A ladder of bounds on the lowest ¹Σ⁺, ³Σ⁺ and ³Π levels of two electrons on charges 5/4 and 3/4 at R = 2 bohr

Two electrons move in the continuum around fixed point charges: X(1) and X(2) are a distance R apart, where R = 2. In atomic units Ĥ = h₁ + h₂ + 1/r₁₂, with h = −∇²/2 − (5/4)/r_X(1) − (3/4)/r_X(2). Energies omit the Coulomb energy among the centres, (15/16)/2 = 0.46875. The point group is C∞v, of whose rotations about the z axis only multiples of 45° are used to sort the states. In each of the sectors ¹Σ⁺ (totally symmetric), ³Σ⁺ and ³Π (transforming like x), the levels are E₀ ≤ E₁ ≤ …, with each multiplet counted once. Enclose E₀.

Bounds are rounded outwards (lower ones and ρ down, upper ones up). Percentage gaps come from the printed numbers.

The simplest bound unites the centres. With the hydrogen-like g_A = −∇²/2 − 2/r_A, h = (5/8)g_X(1) + (3/8)g_X(2), so dropping the repulsion and filling each g's shells gives at least −4 for singlets (1s²) and −2.5 for triplets (1s 2s). The states of h below −0.099 are counted by the eigenvalues above 1 of its Birman–Schwinger kernel. Expanding that in 1300 Sturmians, with a bound on the rest, shows that eigenvalue number 31 is at most 0.93, so there are only 30: 10×σ + 6×π + 3×δ + φ. Gaussian orbitals |i⟩ approximate those, and 3×σ + 2×π more allow for correlation. Bounds on their residuals prove h ≥ Σ eᵢ|i⟩⟨i| − 0.099(1 − P), where P projects on all 37. These are the main ones used below, with their radius about the centre of charge, their mean inverse distance from each kind of centre (which shows where they sit) and their e:

orbital | √⟨r²⟩ | ⟨1/r_X(1)⟩ | ⟨1/r_X(2)⟩ | e
1σ | 1.43 | 1.20 | 0.61 | −1.1826
2σ | 2.32 | 0.58 | 0.81 | −0.6352
1π | 3.19 | 0.40 | 0.37 | −0.4333
3σ | 4.30 | 0.36 | 0.27 | −0.3729
4σ | 6.0 | 0.24 | 0.27 | −0.2501
5σ | 5.2 | 0.25 | 0.25 | −0.2350
2π | 5.5 | 0.23 | 0.23 | −0.2263
3π | 7.4 | 0.19 | 0.18 | −0.2023
4π | 11 | 0.13 | 0.13 | −0.1266

¹Σ⁺ has 13·14/2 (σ⊗σ) + 8·9/2 (π⊗π) + 3·4/2 (δ⊗δ) + 1·2/2 (φ⊗φ) = 134 configurations. ³Σ⁺ has 13·12/2 (σ⊗σ) + 8·7/2 (π⊗π) + 3·2/2 (δ⊗δ) = 109 configurations. ³Π has 13·8 (σ⊗π) + 8·3 (π⊗δ) + 3·1 (δ⊗φ) = 131 configurations. Without repulsion a configuration has its bare energy, the sum of its e. A state with an electron outside P is only known to lie above −1.1826 − 0.099 = −1.2816, a ceiling on every bound from these orbitals. Bazley's projection restores part of the repulsion: by Cauchy–Schwarz, 1/r₁₂ is at least the operator that is (Q r₁₂ Q)⁻¹ on a set Q of configurations and 0 elsewhere, so that replacement lowers every level.

Alone in Q, a configuration is lifted by 1/⟨r₁₂⟩, which is less than its true ⟨1/r₁₂⟩, while the others stay at their bare energies. The lowest few are:

sector | configuration | bare | ⟨r₁₂⟩ | bare + 1/⟨r₁₂⟩ | ⟨1/r₁₂⟩
¹Σ⁺ | (1σ)² | −1.1826 − 1.1826 = −2.3652 | 1.753 | −1.79 | 0.769
¹Σ⁺ | 1σ 2σ | −1.1826 − 0.6352 = −1.8178 | 2.305 | −1.38 | 0.605
¹Σ⁺ | 1σ 3σ | −1.1826 − 0.3729 = −1.5555 | 4.068 | −1.31 | 0.342
¹Σ⁺ | 1σ 4σ | −1.1826 − 0.2501 = −1.4327 | 5.879 | −1.26 | 0.232
³Σ⁺ | 1σ 2σ | −1.1826 − 0.6352 = −1.8178 | 2.888 | −1.47 | 0.402
³Σ⁺ | 1σ 3σ | −1.1826 − 0.3729 = −1.5555 | 4.155 | −1.31 | 0.282
³Σ⁺ | 1σ 4σ | −1.1826 − 0.2501 = −1.4327 | 5.907 | −1.26 | 0.206
³Σ⁺ | 1σ 5σ | −1.1826 − 0.2350 = −1.4176 | 5.076 | −1.22 | 0.237
³Π | 1σ 1π | −1.1826 − 0.4333 = −1.6159 | 3.356 | −1.32 | 0.353
³Π | 1σ 2π | −1.1826 − 0.2263 = −1.4089 | 5.334 | −1.22 | 0.223
³Π | 1σ 3π | −1.1826 − 0.2023 = −1.3849 | 7.025 | −1.24 | 0.180
³Π | 1σ 4π | −1.1826 − 0.1266 = −1.3092 | 10.48 | −1.21 | 0.125

With Q made of all configurations of the lowest orbitals (21 s in all), each sector's first two levels are bounded as follows:

orbitals | size of Q in ¹Σ⁺ | E₀ ≥ | E₁ ≥ | size of Q in ³Σ⁺ | E₀ ≥ | E₁ ≥ | size of Q in ³Π | E₀ ≥ | E₁ ≥
1 | 1 | −1.8178 | −1.7950 | 0 | −1.8178 | −1.5555 | 0 | −1.6159 | −1.4089
2 | 3 | −1.7897 | −1.5555 | 1 | −1.5555 | −1.4716 | 0 | −1.6159 | −1.4089
4 | 4 | −1.7868 | −1.5555 | 1 | −1.5555 | −1.4716 | 2 | −1.4089 | −1.3849
5 | 7 | −1.7795 | −1.4327 | 3 | −1.4683 | −1.4327 | 3 | −1.4089 | −1.3849
7 | 16 | −1.7783 | −1.3698 | 10 | −1.4662 | −1.3642 | 5 | −1.4089 | −1.3849
13 | 22 | −1.7772 | −1.3687 | 13 | −1.4657 | −1.3642 | 18 | −1.3212 | −1.3092
17 | 52 | −1.7750 | −1.3680 | 39 | −1.4642 | −1.3172 | 30 | −1.3210 | −1.3092
30 | 83 | −1.7738 | −1.3676 | 63 | −1.4638 | −1.3170 | 81 | −1.3205 | ceiling
33 | 101 | −1.7703 | −1.3627 | 79 | −1.4604 | −1.3165 | 101 | −1.3199 | ceiling
37 | 134 | −1.7464 | −1.3545 | 109 | −1.4522 | −1.3139 | 131 | −1.3171 | ceiling

For a normalized ψ of K symmetrized correlated Gaussians, λ = ⟨Ĥ⟩ is an upper bound and r = (Ĥ − λ)ψ is the residual. If λ < ρ ≤ E₁, then (Ĥ − E₀)(Ĥ − ρ) ≥ 0, which gives Temple's E₀ ≥ λ − ‖r‖²/(ρ − λ). Even with half its kinetic energy, h is certified to stay above −1.99. So with T the electrons' kinetic energy and any s > 0, Ĥ + c ≥ (T + s)/2 for c = 3.98 + s/2. Dividing the product by Ĥ + c discounts the residual's short wavelengths, and gives the weighted bound E₀ ≥ λ − μ(ρ + c)/(ρ − λ) for a certified μ ≥ 2⟨r|(T + s)⁻¹|r⟩. Both norms are rounded up far enough to cover the rounding of λ.

¹Σ⁺ has ρ = −1.355, s = 1 and c = 4.48:

K | λ | ‖r‖² | μ | Temple's bound | weighted bound | seconds
4 | −1.697 | 0.731 | 0.0528 | −3.84 | −2.180 | 0.1
8 | −1.714 | 0.548 | 0.0170 | −3.25 | −1.862 | 0.3
16 | −1.7208 | 0.318 | 0.00352 | −2.591 | −1.7509 | 0.7
32 | −1.72215 | 0.131 | 0.000548 | −2.079 | −1.72682 | 1.2
64 | −1.722355 | 0.0559 | 4.67×10⁻⁵ | −1.875 | −1.722753 | 2.9
128 | −1.7223714 | 0.0163 | 3.33×10⁻⁶ | −1.7668 | −1.7223998 | 7.2
256 | −1.72237254 | 0.00956 | 3.61×10⁻⁷ | −1.7484 | −1.72237562 | 24

In the last row ρ − λ = 0.36737254, so the weighted bound subtracts 3.61×10⁻⁷·3.125/0.36737254 ≤ 0.00000308.

³Σ⁺ has ρ = −1.314, s = 1 and c = 4.48:

K | λ | ‖r‖² | μ | Temple's bound | weighted bound | seconds
4 | −1.409 | 0.806 | 0.0646 | −9.90 | −3.562 | 0.07
8 | −1.435 | 0.536 | 0.0218 | −5.87 | −2.006 | 0.2
16 | −1.4442 | 0.352 | 0.00619 | −4.15 | −1.5948 | 0.3
32 | −1.4467 | 0.173 | 0.000994 | −2.76 | −1.4705 | 0.8
64 | −1.44718 | 0.0552 | 8.37×10⁻⁵ | −1.862 | −1.44917 | 2.0
128 | −1.447214 | 0.0248 | 7.19×10⁻⁶ | −1.634 | −1.447385 | 5.5
256 | −1.4472168 | 0.00916 | 9.92×10⁻⁷ | −1.5160 | −1.4472404 | 20

In the last row ρ − λ = 0.1332168, so the weighted bound subtracts 9.92×10⁻⁷·3.166/0.1332168 ≤ 0.0000236.

³Π has ρ = −1.282, s = 1 and c = 4.48 (its Gaussians also reach ³Φ, which Bazley's bound puts above −1.2816):

K | λ | ‖r‖² | μ | Temple's bound | weighted bound | seconds
4 | −1.294 | 0.477 | 0.0208 | −41.1 | −6.838 | 0.1
8 | −1.3096 | 0.313 | 0.00733 | −12.7 | −2.1590 | 0.3
16 | −1.3132 | 0.193 | 0.00188 | −7.50 | −1.5059 | 0.7
32 | −1.3141 | 0.0805 | 0.000295 | −3.83 | −1.3435 | 1.4
64 | −1.31428 | 0.0387 | 5.12×10⁻⁵ | −2.52 | −1.31936 | 3.1
128 | −1.31429 | 0.0213 | 1.17×10⁻⁵ | −1.974 | −1.31545 | 8.6
256 | −1.314300 | 0.0122 | 3.39×10⁻⁶ | −1.693 | −1.314636 | 31

In the last row ρ − λ = 0.032300, so the weighted bound subtracts 3.39×10⁻⁶·3.198/0.032300 ≤ 0.000336.

Here are the lower bounds together. In brackets is each one's gap to the best upper bound, relative to the ionization energy (the ion's ground energy, from a separate trial function, less this level's upper bound: −1.182 + 1.722 = 0.540 for ¹Σ⁺, −1.182 + 1.447 = 0.265 for ³Σ⁺, −1.182 + 1.314 = 0.132 for ³Π).

method | ¹Σ⁺ | ³Σ⁺ | ³Π
united centres | −4 (422%) | −2.5 (397%) | −2.5 (898%)
bare | −2.3652 (119%) | −1.8178 (140%) | −1.6159 (228%)
Bazley, one configuration | −1.8178 (18%) | −1.5555 (41%) | −1.4089 (72%)
Bazley, 37 orbitals | −1.7464 (4.4%) | −1.4522 (1.9%) | −1.3171 (2.1%)
Temple | −1.7484 (4.8%) | −1.5160 (26%) | −1.693 (287%)
weighted | −1.72237562 (0.00057%) | −1.4472404 (0.0089%) | −1.314636 (0.25%)
E₀ ∈ | [−1.72237562, −1.72237254] | [−1.4472404, −1.4472168] | [−1.314636, −1.314300]

³Σ⁺ − ¹Σ⁺ is in [0.27513214, 0.27515882], and the first row whose bound on ³Σ⁺ proves that order is "Bazley, one configuration". ³Π − ¹Σ⁺ is in [0.40773654, 0.40807562], and the first row whose bound on ³Π proves that order is "bare". Adding at most 0.469 for the centres puts ¹Σ⁺ below −1.253, at least 0.190 below separated centres with one 1s electron on a charge 5/4 and one 1s electron on a charge 3/4 (−25/32 − 9/32 = −1.0625). Adding at least 0.468 for the centres puts ³Σ⁺ above −0.980, at least 0.082 above separated centres with one 1s electron on a charge 5/4 and one 1s electron on a charge 3/4. The lowest triplet is ³Σ⁺, as the same methods give ³Π ≥ −1.314636 and at least −1.2816 in every other sector. The last trial functions have these means, which are not bounds (Σ runs over the electrons, and equivalent centres are averaged):

state | kinetic energy | r₁₂ | 1/r₁₂ | Σ1/r_X(1) | Σ1/r_X(2)
¹Σ⁺ | 1.101 | 2.39 | 0.533 | 1.931 | 1.257
³Σ⁺ | 1.219 | 3.48 | 0.336 | 1.650 | 1.251
³Π | 0.896 | 5.03 | 0.240 | 1.442 | 0.864